Raising a lower bound with batches of operators: two O–F σ bonds and four lone pairs of oxygen difluoride with its F1–O and O–F3 bonds stretched to 1.80 Å

Oxygen difluoride (F₂O, SMILES FOF, with its heavy atoms numbered from the left), with its F1–O and O–F3 bonds stretched from 1.37 to 1.80 Å. It lies in the yz plane. We keep 12 electrons in 8 atom-centred combinations of RHF/cc-pVDZ orbitals, and freeze the other 14. They are 1 = s(O), 2 = p(F1→O), 3 = p(O→F1), 4 = p(O→F3), 5 = p(F3→O), 6 = p(F1), 7 = p(F3), 8 = px(O).

Let a_p and b_p remove an up and a down electron from orbital p, and E_pq = a_p†a_q + b_p†b_q. Then H = Σ h_pq E_pq + ½ Σ (pq|rs) (E_pq E_rs − δ_qr E_ps) is defined by these rounded integrals, with h_pq = h_qp and (pq|rs) = (qp|rs) = (rs|pq). Any others are set to zero. That can drop small repulsion integrals. With that and the rounding, this H is only a model of the active space. Energies are in millihartree.
h11 = −6576, h22 = −4924, h33 = −6102, h44 = −6102, h55 = −4924, h66 = −4708, h77 = −4708, h88 = −6019, h12 = −64, h13 = −251, h14 = −251, h15 = −64, h16 = 5, h17 = −5, h23 = −69, h24 = −13, h26 = −6, h27 = 6, h34 = −28, h35 = −13, h36 = −4, h37 = −3, h45 = −69, h46 = 3, h47 = 4, h56 = −6, h57 = 6, h67 = 1
(11|11) = 841, (11|22) = 303, (11|33) = 774, (11|44) = 774, (11|55) = 303, (11|66) = 275, (11|77) = 275, (11|88) = 796, (22|22) = 933, (22|33) = 356, (22|44) = 305, (22|55) = 196, (22|66) = 831, (22|77) = 190, (22|88) = 307, (33|33) = 832, (33|44) = 738, (33|55) = 305, (33|66) = 314, (33|77) = 278, (33|88) = 747, (44|44) = 832, (44|55) = 356, (44|66) = 278, (44|77) = 314, (44|88) = 747, (55|55) = 933, (55|66) = 190, (55|77) = 831, (55|88) = 307, (66|66) = 924, (66|77) = 185, (66|88) = 279, (77|77) = 924, (77|88) = 279, (88|88) = 839
(12|12) = 2, (13|13) = 144, (14|14) = 144, (15|15) = 2, (18|18) = 159, (23|23) = 7, (26|26) = 49, (34|34) = 46, (38|38) = 44, (45|45) = 7, (48|48) = 44, (57|57) = 49
(11|12) = 8, (11|13) = −32, (11|14) = −32, (11|15) = 8, (11|23) = −13, (11|24) = 3, (11|26) = −2, (11|34) = −13, (11|35) = 3, (11|36) = −2, (11|37) = 5, (11|45) = −13, (11|46) = −5, (11|47) = 2, (11|57) = 2, (22|12) = −21, (22|13) = 58, (22|14) = −7, (22|15) = 3, (22|16) = 2, (22|23) = −10, (22|25) = −2, (22|34) = 3, (22|35) = 3, (22|46) = −5, (22|47) = −3, (22|57) = −4, (33|12) = 7, (33|13) = 48, (33|14) = 10, (33|15) = 5, (33|23) = −5, (33|24) = 2, (33|34) = 4, (33|35) = 2, (33|37) = 5, (33|45) = −9, (33|46) = −2, (44|12) = 5, (44|13) = 10, (44|14) = 48, (44|15) = 7, (44|23) = −9, (44|24) = 2, (44|34) = 4, (44|35) = 2, (44|37) = 2, (44|45) = −5, (44|46) = −5, (55|12) = 3, (55|13) = −7, (55|14) = 58, (55|15) = −21, (55|17) = −2, (55|24) = 3, (55|25) = −2, (55|26) = 4, (55|34) = 3, (55|36) = 3, (55|37) = 5, (55|45) = −10, (66|12) = −20, (66|13) = 47, (66|14) = −7, (66|15) = 3, (66|16) = 2, (66|23) = −13, (66|34) = 3, (66|35) = 3, (66|46) = −8, (66|47) = −3, (66|57) = −4, (66|67) = 2, (77|12) = 3, (77|13) = −7, (77|14) = 47, (77|15) = −20, (77|17) = −2, (77|24) = 3, (77|26) = 4, (77|34) = 3, (77|36) = 3, (77|37) = 8, (77|45) = −13, (77|67) = 2, (88|12) = 4, (88|13) = 12, (88|14) = 12, (88|15) = 4, (88|23) = −10, (88|24) = 2, (88|35) = 2, (88|37) = 4, (88|45) = −10, (88|46) = −4
(12|13) = −7, (12|23) = 2, (13|14) = −9, (13|17) = 2, (13|23) = 11, (13|24) = −2, (13|34) = 15, (13|45) = −2, (13|46) = 3, (13|47) = −3, (13|57) = −4, (14|15) = −7, (14|16) = −2, (14|23) = −2, (14|26) = 4, (14|34) = 15, (14|35) = −2, (14|36) = 3, (14|37) = −3, (14|45) = 11, (15|45) = 2, (16|26) = −2, (17|57) = −2, (18|38) = 18, (18|48) = 18, (23|46) = 2, (26|34) = 3, (34|57) = −3, (37|45) = −2, (38|48) = 3

E₀ is the lowest energy of this finite-basis H for 12 electrons with total spin 0. ⟨H⟩ is linear in the moments γ_pq = ⟨E_pq⟩ and Γ(pq|rs) = ⟨E_pq E_rs⟩ − δ_qr γ_ps, the spin-free one- and two-electron reduced density matrices (RDMs). As H is real, we can take the state to be real, with γ_pq = γ_qp and Γ(pq|rs) = Γ(rs|pq) = Γ(qp|sr). Minimizing ⟨H⟩ over all values of the moments that meet a chosen set of necessary conditions is a semidefinite program, and gives a lower bound (the variational 2-RDM method, or bootstrap).

Our operators are the excitations E_pq, the triplet excitations M_pq = √6 b_p†a_q, the singlet pairs S_pq = b_q a_p + b_p a_q, the triplet pairs T_pq = √6 a_q a_p, the hole pairs S† and T†, and c_p = √2 a_p and c†. The square roots only clear fractions. Averaging a state over all directions of its spin leaves γ and Γ unchanged, so we always do so, for trial states too. Then γ and Γ determine the averages of our operators' products.

The N-representability conditions that we impose are:
- Sum rules, two for the number of electrons and one for the total spin: Σ γ_pp = 12, Σ_r Γ(pq|rr) = 11γ_pq and Σ_r Γ(pr|rq) = −4γ_pq.
- Box bounds: 0 ≤ γ_pp ≤ 2, 0 ≤ Γ(pp|qq) ≤ 4, and any other γ is within ±1 and Γ within ±2.
- ⟨A†A⟩ ≥ 0 for each single operator A above.
- The square O†O has ⟨O†O⟩ ≥ 0 for every real combination O of the operators in a chosen basis, so that their moment matrix ⟨A†B⟩ is positive semidefinite. It has a block for each type of operator, and the constant 1 counts as type E. Complete blocks give the P (S, T), Q (S†, T†) and G (E, M) conditions.

This H is small enough to diagonalize, so we do that first. To make a trial state, we take the main kets of the exact lowest state, and optimize and round their amplitudes. This trial state, which we don't normalize, gives an upper bound. In its kets, pq creates the singlet pair a_p†b_q† + a_q†b_p†, and pp creates a_p†b_p†.
ψ = 100|11 23 45 66 77 88⟩ + 50|11 22 45 66 77 88⟩ + 50|11 23 55 66 77 88⟩ + 34|11 23 44 66 77 88⟩ + 34|11 33 45 66 77 88⟩ + 23|11 22 44 66 77 88⟩ + 23|11 33 55 66 77 88⟩ + 20|11 22 55 66 77 88⟩ + 13|11 25 34 66 77 88⟩ + 11|11 33 44 66 77 88⟩ − 10|11 22 44 56 77 88⟩ + 10|11 27 33 55 66 88⟩ − 9|12 33 45 66 77 88⟩ − 9|15 23 44 66 77 88⟩ − 5|11 23 44 56 77 88⟩ + 5|11 27 33 45 66 88⟩ − 5|12 33 55 66 77 88⟩ − 5|15 22 44 66 77 88⟩ − 5|22 33 45 66 77 88⟩ − 5|23 44 55 66 77 88⟩ + 3|11 22 35 66 77 88⟩ − 3|11 22 37 55 66 88⟩ + 3|11 22 46 55 77 88⟩ + 3|11 24 55 66 77 88⟩ − 3|12 33 44 66 77 88⟩ − 3|13 22 45 66 77 88⟩ − 3|14 23 55 66 77 88⟩ − 3|15 33 44 66 77 88⟩ − 2|11 22 33 45 66 77⟩ − 2|11 22 37 45 66 88⟩ − 2|11 23 44 55 66 77⟩ + 2|11 23 46 55 77 88⟩ − 2|13 22 55 66 77 88⟩ − 2|14 22 55 66 77 88⟩ − 2|22 33 44 66 77 88⟩ − 2|22 33 55 66 77 88⟩ − 2|22 44 55 66 77 88⟩ − 2|33 44 55 66 77 88⟩ + |11 22 36 45 77 88⟩ − |13 25 44 66 77 88⟩ − |14 25 33 66 77 88⟩
Its energy is U ≈ −38070.268, and its correlation energy, counted from the determinant of its most occupied natural orbitals, is 220. The orbitals hold 1.98, 1.06, 0.95, 0.95, 1.06, 1.99, 1.99 and 2.00 electrons, each rounded separately. By the gap we mean U minus the lower bound, and by a gain or loss a rise or fall of the lower bound. We also solve with complete blocks beforehand, and use that bound and E₀ to judge our progress and decide when to stop.

We start from 64 operators, and add 9 by a quick search that, after each solve, takes the candidate with the highest estimated gain per operator. That gives this basis:
Complete blocks: S†, T†
Block E: E22, E23, E33, E44, E54, E55, E66, E77, E88
The bound is then −38166.9.

For a large molecule, one solve for each operator is too slow, so here we add batches of up to 7. A candidate is an operator or small group that would give its block a negative eigenvalue at the minimizer, and its square is that of the lowest eigenvector. In each round we shortlist up to 80 candidates, by cheap estimates that use ψ. Choices are made before rounding, and ties or very near ties are broken arbitrarily. Gains, losses and computed bounds follow from the rounded gaps, so a very small gain or loss shows as zero. Moments, matrix entries, weights and other diagnostics are each rounded from unrounded values, so they can disagree in the last digits, or show as zero when small. Numbers are computed in floating point unless they are called proved. Proved bounds are rounded outwards, and the windows between them come from the printed numbers, as do percentages. By the minimizer we mean the optimal moments, taken near their analytic centre if they aren't unique.

If a square averages to −v at the minimizer, forcing it up to zero should raise the bound by about kv²/2, where k is its stiffness. A new operator often gains more than that, since it allows other squares too. One extra solve gives the stiffness of every square: 1/k = gᵀ(∇²Φ)⁻¹g, where g is the gradient of that average with respect to the independent moments, and Φ = −μ Σ log det is the interior-point solver's barrier, summed over the blocks and scalar inequalities, at the central path's point with μ = gap/200.

Candidates can overlap, if they push the minimizer the same way. With C_ij = g_iᵀ(∇²Φ)⁻¹g_j, the overlap of two is C_ij/√(C_ii C_jj), and a batch's joint estimate is the maximum of w·v − wᵀCw/2 over weights w ≥ 0. We fill batches in several ways: by violation per operator, by estimate per operator, by whatever adds most to the joint estimate per operator, and by estimate within each of the two most promising blocks, if that gives a full batch that is new. To offset the factors √6, we divide the violations in blocks M, T and T† by 3 before comparing them. We then solve again for each batch and keep the best. The gains of single candidates and pairs are shown only for comparison, and the pairs are mostly those with the lowest and highest overlaps.

The dual solution is a certificate: it writes ⟨H⟩ as the bound plus nonnegative terms, such as weighted squares. A term's slack is its value in ψ, so the slacks add up to the gap and show where the bound, or ψ, falls short. In a tight certificate, an operator's square can therefore have a large weight only if the operator nearly annihilates ψ. A certificate's split into squares isn't unique, so squares that we quote in different places can come from different splits.

Round 1. The gap is 96.6.
Terms with most slack, taking at most one from each block: the square of E88 + 0.96 E44 + 0.96 E33 − 0.77 E77 + … with weight 81 has 28; the square of S11† − 0.84 S15† − 0.84 S12† + 0.4 S44† + … with weight 30 has 15.
The off-diagonal moments that lower the minimizer's energy most, relative to ψ, are Γ(13|22) = −0.11 (0.05 in ψ; coefficient 116 in ⟨H⟩, counting every term with this moment), Γ(14|55) = −0.11 (0.05 in ψ; coefficient 116 in ⟨H⟩), γ34 = 0.22 (0.01 in ψ; coefficient −56 in ⟨H⟩) and Γ(11|34) = 0.43 (0.03 in ψ; coefficient −26 in ⟨H⟩).
The candidates in any of the batches:
add | lowest eigenvector of the enlarged matrix | eigenvalue −v | eigenvector's square in ψ | k | kv²/2 | gain
E12 | 0.5 E12 + 0.5 E55 − 0.4 E22 + 0.4 E77 + … | −0.055 | 0.028 | 1900 | 2.9 | 9.4
E13 | 0.6 E13 − 0.5 E55 + 0.4 E22 − 0.3 E77 + … | −0.16 | 0.026 | 550 | 7.0 | 9.3
E14 | 0.6 E14 − 0.5 E22 + 0.4 E55 − 0.3 E66 + … | −0.16 | 0.026 | 550 | 7.0 | 9.3
E15 | 0.5 E15 + 0.5 E22 − 0.4 E55 + 0.4 E66 + … | −0.055 | 0.028 | 1900 | 2.9 | 9.4
E31 | 0.6 E22 − 0.5 E55 + 0.4 E66 + 0.2 E31 + … | −0.054 | 0.088 | 2100 | 3.1 | 8.0
E32 | 0.5 E33 + 0.5 E44 − 0.4 E22 − 0.3 E32 + … | −0.066 | 0.057 | 1500 | 3.3 | 12.9
E34, E43, E75 | 0.5 E75 − 0.5 E34 − 0.4 E43 + 0.4 E33 + … | −0.27 | 0.19 | 28 | 1.0 | 2.0
E41 | 0.6 E55 − 0.5 E22 + 0.4 E77 + 0.2 E41 + … | −0.054 | 0.088 | 2100 | 3.1 | 8.0
E45 | 0.5 E44 + 0.5 E33 − 0.4 E55 − 0.3 E45 + … | −0.066 | 0.057 | 1500 | 3.3 | 12.9
E46 | 0.4 E66 − 0.4 E88 − 0.4 E44 + 0.05 E46 + … | −0.0015 | 0.060 | 50000 | 0.1 | 0.3
E64 | 0.6 E64 − 0.5 E22 + 0.3 E44 − 0.3 E66 + … | −0.13 | 0.088 | 220 | 1.9 | 3.2
E73 | 0.6 E73 + 0.5 E55 − 0.3 E33 + 0.3 E77 + … | −0.13 | 0.088 | 220 | 1.9 | 3.2
Some pairs of them:
one | other | overlap | gain from both
E13 | E31 | 0.86 | 11.1
E13 | E73 | 0.11 | 12.3
E14 | E41 | 0.86 | 11.1
E15 | E32 | −0.26 | 25.6
The batches:
filled by | candidates | sum of estimates | joint estimate | gain
most violated | E13; E14; E64; E73; E34, E43, E75 | 18.8 | 17 | 26.1
highest estimates | E13; E14; E32; E45; E31; E41; E12 | 29.7 | 18 | 59.7
best joint estimate | E13; E14; E32; E64; E73; E15; E46 | 24.1 | 20 | 48.0
We keep E12, E13, E14, E31, E32, E41 and E45.

Round 2. The gap is 36.9.
Slack in each block or other part of the certificate, leaving out any that rounds to zero: single operators 0.1, E 5.3, S† 21.9, T† 9.6.
Terms with most slack: the square of S11† + 0.33 S33† + 0.33 S44† + 0.26 S88† + … with weight 74 has 9; the square of T23† + 0.9 T45† + 0.61 T13† − 0.41 T36† + … with weight 13 has 3.3; the square of E55 − 0.97 E22 + 0.81 E77 − 0.79 E66 + … with weight 150 has 2.7.
Off the diagonal, the energy is lowered most by Γ(34|34) = −0.21 (0.00 in ψ; coefficient 46 in ⟨H⟩), γ34 = 0.13 (0.01 in ψ; coefficient −56 in ⟨H⟩) and Γ(11|34) = 0.26 (0.03 in ψ; coefficient −26 in ⟨H⟩).
The candidates in any of the batches:
add | eigenvector | −v | in ψ | k | kv²/2 | gain
E34, E43, E62 | 0.6 E62 + 0.4 E34 + 0.4 E43 − 0.4 E44 + … | −0.32 | 0.13 | 53 | 2.7 | 3.8
E34, E62 | 0.6 E62 − 0.5 E44 + 0.4 E34 + 0.3 E55 + … | −0.19 | 0.077 | 95 | 1.7 | 2.4
E62 | 0.6 E44 − 0.6 E62 − 0.3 E55 − 0.2 E45 + … | −0.10 | 0.027 | 66 | 0.3 | 0.9
E64 | 0.6 E64 − 0.5 E22 + 0.5 E44 − 0.3 E66 + … | −0.083 | 0.030 | 360 | 1.2 | 3.2
E73 | 0.6 E73 + 0.5 E55 − 0.4 E33 + 0.3 E77 + … | −0.084 | 0.028 | 350 | 1.2 | 3.1
E74 | 0.7 E74 − 0.6 E33 + 0.2 E22 + 0.2 E32 + … | −0.10 | 0.018 | 86 | 0.4 | 0.7
E75 | 0.6 E75 + 0.6 E33 − 0.3 E22 − 0.2 E32 + … | −0.12 | 0.026 | 66 | 0.5 | 1.1
M22, M73 | M73 + 0.2 M22 | −0.12 | 0.066 | 68 | 0.5 | 1.4
S23, S33, S44, S45 | 0.6 S44 + 0.6 S33 − 0.4 S23 − 0.4 S45 | −0.89 | 0.11 | 5.3 | 2.1 | 1.9
Some pairs of them:
one | other | overlap | gain from both
E34, E43, E62 | E75 | −0.19 | 5.9
E34, E43, E62 | S23, S33, S44, S45 | 0.40 | 4.8
E62 | E64 | −0.07 | 4.1
E74 | E75 | 0.67 | 1.1
The batches:
filled by | candidates | sum of estimates | joint estimate | gain
most violated | S23, S33, S44, S45; E75; E62; E74 | 3.3 | 3.2 | 4.4
highest estimates | E73; E64; E34, E43, E62; E75; E74 | 6.0 | 7.0 | 10.9
best joint estimate | E73; E64; E34, E62; E75; M22, M73 | 5.1 | 6.4 | 9.5
We keep E34, E43, E62, E64, E73, E74 and E75. The new certificate has E34 in the square of E75 + 0.73 E22 − 0.65 E55 − 0.64 E62 − 0.61 E34 + …, with weight 6.0, and its cross terms with E34 supply 4.7 of the coefficient 6 of Γ(26|34) in ⟨H⟩.

Round 3. The gap is 26.02.
Terms with most slack: the square of S11† + 0.29 S88† + 0.27 S44† + 0.26 S33† + … with weight 113 has 5; the square of E55 − 0.8 E22 + 0.63 E77 − 0.51 E66 + … with weight 177 has 2.6.
Off the diagonal, the energy is lowered most by Γ(34|34) = −0.18 (0.00 in ψ; coefficient 46 in ⟨H⟩), Γ(34|43) = −0.67 (−0.57 in ψ; coefficient 46 in ⟨H⟩), γ15 = 0.027 (0.002 in ψ; coefficient −128 in ⟨H⟩) and γ34 = 0.07 (0.01 in ψ; coefficient −56 in ⟨H⟩).
The candidates in any of the batches:
add | eigenvector | −v | in ψ | k | kv²/2 | gain
E15 | 0.7 E15 − 0.5 E33 + 0.3 E22 + 0.2 E34 + … | −0.022 | 0.023 | 1100 | 0.27 | 0.89
E24 | 0.5 E22 + 0.4 E34 + 0.4 E24 − 0.3 E33 + … | −0.030 | 0.034 | 780 | 0.35 | 0.91
E35 | 0.6 E43 + 0.6 E34 − 0.4 E35 + 0.3 E62 + … | −0.11 | 0.20 | 33 | 0.20 | 0.57
E35, E42 | 0.6 E43 + 0.6 E34 − 0.4 E42 − 0.4 E35 + … | −0.32 | 0.15 | 8.0 | 0.41 | 1.03
E51 | 0.6 E22 − 0.5 E55 + 0.3 E66 + 0.1 E51 + … | −0.0059 | 0.0082 | 8600 | 0.15 | 1.06
E52 | 0.6 E34 + 0.6 E52 + 0.3 E13 + 0.2 E43 + … | −0.14 | 0.22 | 9.2 | 0.09 | 0.47
E53 | 0.5 E43 + 0.5 E55 + 0.4 E53 + 0.3 E12 + … | −0.037 | 0.032 | 820 | 0.56 | 1.59
M23, M32, M45, M54 | 0.6 M54 + 0.6 M23 + 0.4 M45 + 0.4 M32 | −0.53 | 0.041 | 24 | 3.4 | 2.07
M35, M42, M43 | 0.6 M42 − 0.6 M35 − 0.5 M43 | −0.49 | 0.76 | 0.79 | 0.09 | 0.11
S23, S33, S44, S45 | 0.6 S33 + 0.6 S44 − 0.4 S45 − 0.4 S23 | −0.85 | 0.13 | 2.2 | 0.79 | 0.99
Some pairs of them:
one | other | overlap | gain from both
E24 | M35, M42, M43 | 0.16 | 0.97
E35, E42 | S23, S33, S44, S45 | 0.94 | 1.42
E51 | E52 | −0.17 | 1.64
E52 | M35, M42, M43 | 0.95 | 0.47
The batches:
filled by | candidates | sum of estimates | joint estimate | gain
most violated | S23, S33, S44, S45; E35, E42; E52 | 1.29 | 0.77 | 2.19
highest estimates | M23, M32, M45, M54; E53; E24; E15 | 4.58 | 3.7 | 4.81
best joint estimate | M23, M32, M45, M54; E51; E35; E53 | 4.31 | 4.1 | 5.15
block M only | M23, M32, M45, M54; M35, M42, M43 | 3.49 | 3.5 | 2.21
block E only | E53; E24; E15; E35, E42; E51; E52 | 1.83 | 1.5 | 6.78
We keep E15, E24, E35, E42, E51, E52 and E53.

Round 4. The gap is 19.24.
Terms with most slack: the square of S11† + 0.28 S88† + 0.21 S44† + 0.2 S33† + … with weight 149 has 2.8; the square of E22 − 0.85 E55 + 0.62 E66 − 0.51 E77 + … with weight 153 has 2.6.
Off the diagonal, the energy is lowered most by Γ(34|43) = −0.66 (−0.57 in ψ; coefficient 46 in ⟨H⟩), Γ(13|13) = −0.036 (−0.022 in ψ; coefficient 144 in ⟨H⟩), Γ(34|34) = −0.04 (0.00 in ψ; coefficient 46 in ⟨H⟩) and γ34 = 0.048 (0.014 in ψ; coefficient −56 in ⟨H⟩).
The candidates in any of the batches:
add | eigenvector | −v | in ψ | k | kv²/2 | gain
1 | 0.5 E55 + 0.3 E77 − 0.3 E33 − 0.7 + … | −0.00072 | 0.0033 | 150000 | 0.04 | 0.55
E16 | 0.7 E44 + 0.4 E16 − 0.3 E55 − 0.2 E45 + … | −0.0070 | 0.021 | 1800 | 0.04 | 0.26
E21 | 0.5 E55 − 0.5 E22 − 0.4 E13 + 0.1 E21 + … | −0.0046 | 0.0081 | 14000 | 0.15 | 1.11
E25 | 0.5 E25 − 0.5 E34 − 0.4 E24 + 0.3 E35 + … | −0.026 | 0.057 | 160 | 0.05 | 0.26
E36 | 0.5 E34 − 0.4 E55 + 0.4 E44 − 0.09 E36 + … | −0.0083 | 0.032 | 1400 | 0.05 | 0.21
E37 | 0.8 E33 − 0.4 E44 − 0.3 E77 + 0.1 E37 + … | −0.019 | 0.040 | 470 | 0.08 | 0.58
E46 | 0.7 E44 − 0.4 E33 − 0.3 E66 − 0.1 E46 + … | −0.020 | 0.042 | 600 | 0.12 | 0.67
E47 | 0.6 E43 − 0.3 E12 + 0.3 E34 + 0.07 E47 + … | −0.0051 | 0.038 | 1800 | 0.02 | 0.14
M22, M32, M44, M45 | 0.7 M32 + 0.6 M45 + 0.3 M22 − 0.2 M44 | −0.20 | 0.043 | 30 | 0.60 | 0.53
M23, M33, M54 | 0.8 M23 + 0.5 M54 + 0.3 M33 | −0.24 | 0.094 | 33 | 1.0 | 0.78
S23, S33, S44, S45 | 0.7 S33 + 0.6 S44 − 0.3 S45 − 0.3 S23 | −0.14 | 0.058 | 15 | 0.15 | 0.29
Some pairs of them:
one | other | overlap | gain from both
E16 | E46 | 0.59 | 0.77
E46 | E47 | −0.07 | 0.82
M22, M32, M44, M45 | M23, M33, M54 | 0.81 | 1.12
M23, M33, M54 | S23, S33, S44, S45 | 0.06 | 0.93
The batches:
filled by | candidates | sum of estimates | joint estimate | gain
most violated | S23, S33, S44, S45; M23, M33, M54 | 1.15 | 1.1 | 0.93
highest estimates | M23, M33, M54; M22, M32, M44, M45 | 1.60 | 0.95 | 1.12
best joint estimate | M23, M33, M54; E21; E46; E47; 1 | 1.33 | 1.2 | 3.28
block E only | E21; E46; E37; E25; E36; E16; 1 | 0.53 | 0.32 | 3.23
We keep the constant, E21, E46, E47, M23, M33 and M54.

Round 5. The gap is 15.96.
Slack by part: E 6.1, M 0.5, S† 6.2, T† 3.2.
The candidates in any of the batches:
add | eigenvector | −v | in ψ | k | kv²/2 | gain
E16 | 0.5 E44 + 0.4 E16 − 0.3 E55 + 0.3 E13 + … | −0.0038 | 0.015 | 2600 | 0.02 | 0.10
E25 | 0.6 E25 − 0.5 E52 − 0.3 E43 + 0.3 E34 + … | −0.032 | 0.089 | 66 | 0.03 | 0.29
E27 | 0.7 E33 − 0.4 E44 − 0.2 E14 − 0.09 E27 + … | −0.0062 | 0.018 | 900 | 0.02 | 0.29
E36 | 0.5 E34 − 0.4 E55 + 0.3 E62 − 0.1 E36 + … | −0.0082 | 0.045 | 720 | 0.02 | 0.17
E37 | 0.8 E33 − 0.3 E44 − 0.3 E77 + 0.1 E37 + … | −0.016 | 0.020 | 750 | 0.10 | 0.66
E56 | 0.7 E13 − 0.5 E12 + 0.3 E44 − 0.08 E56 + … | −0.0024 | 0.0083 | 5900 | 0.02 | 0.11
E63 | 0.6 E63 + 0.4 E55 − 0.4 E44 + 0.3 E43 + … | −0.015 | 0.0088 | 160 | 0.02 | 0.08
M21 | 0.9 M23 + 0.3 M33 + 0.3 M54 − 0.09 M21 | −0.020 | 0.038 | 450 | 0.09 | 0.21
M27 | 0.9 M23 + 0.3 M33 + 0.3 M54 + 0.1 M27 | −0.028 | 0.059 | 320 | 0.13 | 0.27
M41, M45, M55 | 0.7 M54 − 0.5 M55 − 0.5 M45 + 0.2 M23 + … | −0.056 | 0.032 | 110 | 0.17 | 0.42
M44 | 0.9 M54 + 0.3 M44 + 0.2 M23 + … | −0.075 | 0.055 | 83 | 0.23 | 0.30
M64 | 0.7 M23 + 0.6 M64 + 0.3 M33 + 0.08 M54 | −0.034 | 0.027 | 88 | 0.05 | 0.12
S23, S33, S44, S45 | 0.7 S44 + 0.6 S33 − 0.3 S45 − 0.2 S23 | −0.10 | 0.055 | 22 | 0.11 | 0.19
Some pairs of them:
one | other | overlap | gain from both
E25 | S23, S33, S44, S45 | −0.28 | 0.43
E27 | E37 | 0.85 | 0.74
M21 | M27 | 0.76 | 0.55
M41, M45, M55 | M44 | 0.87 | 0.57
The batches:
filled by | candidates | sum of estimates | joint estimate | gain
most violated | E25; M44; S23, S33, S44, S45; E37 | 0.47 | 0.48 | 1.14
highest estimates | M44; M27; E37; M21; M41, M45, M55 | 0.72 | 0.40 | 1.50
best joint estimate | M44; M27; E25; E37; M64; E63; E56 | 0.58 | 0.59 | 1.89
block M only | M44; M27; M21; M41, M45, M55; M64 | 0.67 | 0.41 | 1.46
block E only | E37; E25; E36; E16; E63; E27; E56 | 0.23 | 0.18 | 1.41
We keep E25, E37, E56, E63, M27, M44 and M64.

Round 6. The gap is 14.07.
Terms with most slack: the square of E22 + 0.77 E66 − 0.64 E43 − 2.8 + … with weight 33 has 2.1; the square of S11† + 0.37 S88† + 0.22 S77† + 0.22 S33† + … with weight 148 has 1.9; the square of T23† − 0.38 T13† − 0.26 T12† + 0.22 T45† + … with weight 34 has 0.8.
Off the diagonal, the energy is lowered most by Γ(34|43) = −0.66 (−0.57 in ψ; coefficient 46 in ⟨H⟩), Γ(14|14) = −0.035 (−0.022 in ψ; coefficient 144 in ⟨H⟩), γ34 = 0.044 (0.014 in ψ; coefficient −56 in ⟨H⟩) and Γ(11|34) = 0.08 (0.03 in ψ; coefficient −26 in ⟨H⟩).
The candidates in any of the batches:
add | eigenvector | −v | in ψ | k | kv²/2 | gain
E16 | 0.4 E62 + 0.4 E43 + 0.4 E16 + 0.4 E34 + … | −0.0016 | 0.025 | 2500 | <0.01 | 0.05
E17 | 0.4 E13 − 0.4 E33 + 0.3 E17 − 0.3 E14 + … | −0.0018 | 0.0089 | 1900 | <0.01 | 0.06
E26 | 0.7 E34 + 0.4 E14 − 0.3 E63 + 0.09 E26 + … | −0.0058 | 0.038 | 920 | 0.02 | 0.12
E27 | 0.6 E14 + 0.4 E33 − 0.4 E15 + 0.07 E27 + … | −0.0017 | 0.0088 | 4200 | 0.01 | 0.07
E36 | 0.7 E34 + 0.3 E24 + 0.3 E62 − 0.09 E36 + … | −0.0067 | 0.046 | 960 | 0.02 | 0.14
E61 | 0.5 E33 − 0.5 E44 + 0.3 E13 − 0.2 E61 + … | −0.00032 | 0.0090 | 2100 | <0.01 | 0.01
E67 | 0.4 E34 − 0.4 E67 + 0.4 E25 + 0.4 E13 + … | −0.0025 | 0.034 | 490 | <0.01 | 0.02
E72 | 0.6 E72 + 0.4 E33 − 0.4 E44 + 0.2 E34 + … | −0.0067 | 0.018 | 210 | <0.01 | 0.02
E76 | 0.4 E62 + 0.4 E34 − 0.4 E76 + 0.4 E52 + … | −0.0045 | 0.030 | 720 | 0.01 | 0.08
M21 | 0.9 M23 + 0.3 M33 + 0.3 M64 − 0.09 M21 + … | −0.021 | 0.020 | 460 | 0.10 | 0.34
M32 | 0.7 M54 + 0.4 M32 − 0.4 M33 + 0.3 M44 + … | −0.046 | 0.046 | 68 | 0.07 | 0.14
M32, M51, M73 | 0.8 M54 − 0.4 M73 + 0.3 M32 + 0.3 M44 + … | −0.078 | 0.020 | 86 | 0.26 | 0.59
M45 | 0.6 M23 − 0.4 M44 + 0.4 M45 − 0.4 M54 + … | −0.041 | 0.046 | 77 | 0.06 | 0.15
M51 | 0.9 M54 + 0.3 M44 − 0.2 M64 − 0.09 M51 + … | −0.021 | 0.034 | 150 | 0.03 | 0.18
M56 | 0.9 M54 + 0.3 M44 + 0.2 M23 − 0.07 M56 + … | −0.013 | 0.047 | 180 | 0.02 | 0.11
M61 | 0.7 M23 + 0.6 M54 + 0.3 M64 − 0.3 M61 + … | −0.0046 | 0.031 | 780 | 0.01 | 0.05
M73 | 0.7 M54 − 0.7 M73 + 0.2 M23 + 0.2 M44 + … | −0.040 | 0.021 | 78 | 0.06 | 0.23
Some pairs of them:
one | other | overlap | gain from both
E26 | E36 | 0.88 | 0.19
E67 | M73 | −0.16 | 0.25
M21 | M56 | −0.09 | 0.45
M51 | M56 | 0.96 | 0.35
The batches:
filled by | candidates | sum of estimates | joint estimate | gain
most violated | M32; M45; M73; M21; M51; E72; E36 | 0.34 | 0.26 | 1.10
highest estimates | M21; M32, M51, M73; M45; E36; E26 | 0.46 | 0.40 | 1.12
best joint estimate | M21; M32, M51, M73; E36; E67; E61 | 0.38 | 0.41 | 1.10
block M only | M21; M32, M51, M73; M45; M56; M61 | 0.45 | 0.36 | 1.11
block E only | E36; E26; E76; E27; E72; E17; E16 | 0.06 | 0.03 | 0.38
We keep E26, E36, M21, M32, M45, M51 and M73.

With 42 operators added, the bound is −38083.22 and the gap is 12.95. We stop here, because none of the batches that we try next would close even a twentieth of the gap.

To judge what completing one block would gain, we can add up kv²/2 over the negative eigenvectors that it would have at the last minimizer:
block | lowest eigenvalue | Σ kv²/2 | gain
E | −0.0058 | 0.02 | 0.27
M | −0.042 | 0.37 | 1.40
S | −0.070 | 0.08 | 0.13
T | 0.058 | 0 | 0.00
Completing every block, which gives all of P, Q and G, would leave a gap of 11.09. Adding the T1 and T2 conditions as well, ⟨O†O + OO†⟩ ≥ 0 for every cubic O, would leave 2.748.

The sum-of-squares certificate for the conditions that we chose, rounded to rational numbers and verified in exact arithmetic, proves E₀ ≥ −38083.22. These are some of its main squares:
weight | operator | slack
348 | E22 + 0.74 E66 − 0.28 E23 − 2.21 + … | 1.5
347 | E55 + 0.76 E77 − 0.28 E54 − 2.17 + … | 1.5
293 | S13† + 0.14 S33† + 0.12 S23† + 0.11 S34† + … | 0.3
291 | S14† + 0.15 S44† + 0.12 S45† + 0.11 S34† + … | 0.3
12 | M23 + 0.55 M64 + 0.37 M54 + 0.36 M33 + … | 0.2
10 | E33 − 0.95 E44 + 0.81 E12 − 0.8 E15 + … | 0.4
Since S13† puts an electron into the nearly full s(O), it nearly annihilates ψ, and its square averages to only 0.0060 there.
Since S14† puts an electron into the nearly full s(O), it nearly annihilates ψ, and its square averages to only 0.0060 there.
To see why M23 and M33 go together, note that M23|11 33 45 66 77 88⟩ = −M33|11 23 45 66 77 88⟩. These kets have amplitudes 34 and 100 in ψ, so they cancel in M23 + 0.34 M33. Its square averages to 0.067 in ψ, against 0.39 for M23 alone.

With the trial state, we have proved −38083.22 ≤ E₀ ≤ −38070.26, a window of 12.96, or 5.9% of ψ's correlation energy. Our earlier diagonalization gave E₀ ≈ −38072.42, so the lower bound is off by 10.80 and the upper by 2.16.